Two electrons in a hard sphere of radius 2

In atomic units two electrons have H = −½∇₁² − ½∇₂² + 1/r₁₂, in the continuum ball r < 2, with ψ = 0 at its wall. Enclose E, the second ³S level.

Bounds are rounded outwards (lower ones, floors and orbital energies down, and upper ones and Ritz values up). Gaps and differences come from the printed numbers.

Inside the ball 1/r₁₂ ≥ 0.25, which leaves independent electrons. Their orbitals, bounded by local energies and named as in hydrogen, put floors under the first levels. The last column is an estimate from above, from the largest basis below.
level | orbitals | their energies | floor | Ritz value
1 | 1s 2s | 1.233, 4.934 | 6.417 | 6.904
2 | 2p 3p | 2.523, 7.459 | 10.232 | 10.761
3 | 1s 3s | 1.233, 11.103 | 12.586 | 13.154
4 | 3d 4d | 4.152, 10.339 | 14.741 | 15.258
Given a floor ρ under level 3, Temple's inequality is E ≥ ⟨H⟩ − variance/(ρ − ⟨H⟩) for ⟨H⟩ < ρ. Lehmann's method optimizes it, and can use any later floor that exceeds the previous level's Ritz value, as at levels 3 and 4.

Let x₁, x₂ and x₁₂ be the distances in units of the radius. Trial functions are (1 − x₁)(1 − x₂) times a polynomial Q in them.

All Q up to a given degree, with gaps relative to ⟨1/r₁₂⟩ ≈ 0.765:
degree | functions | level whose floor is used | Lehmann lower | Ritz upper | relative gap | seconds, given the integrals
2 | 3 | 3 | 5.8 | 12.1 | 8.2 | 0.007
3 | 7 | 3 | 6.8 | 11.26 | 5.8 | 0.009
4 | 13 | 4 | 10.46 | 10.834 | 0.49 | 0.009
5 | 22 | 4 | 10.66 | 10.7698 | 0.14 | 0.01
7 | 50 | 4 | 10.7586 | 10.760266 | 0.0022 | 0.01
9 | 95 | 4 | 10.7601836 | 10.76019330 | 1.3e-5 | 0.02
11 | 161 | 4 | 10.760192979 | 10.760193023 | 5.8e-8 | 0.03
The first of these printed bounds to beat the floor 10.232 is at degree 4.

At degree 5, keeping only some powers of x₁₂, with the best Ritz value standing for E:
powers | functions | Lehmann | Ritz | E − Lehmann | Ritz − E
0 only | 9 | no bound | 13.210 | – | 2.4
0, 2, 4 | 14 | 10.60 | 10.787 | 0.16 | 0.027
0, 1 | 15 | 10.25 | 10.99 | 0.51 | 0.23

The best function's kinetic energy is 9.995 (uncertified). As the radius varies:
radius | lower | upper
1.2 | 29.03426 | 29.03427
1.6 | 16.57297 | 16.57298
2 | 10.76019 | 10.76020
2.4 | 7.57835 | 7.57836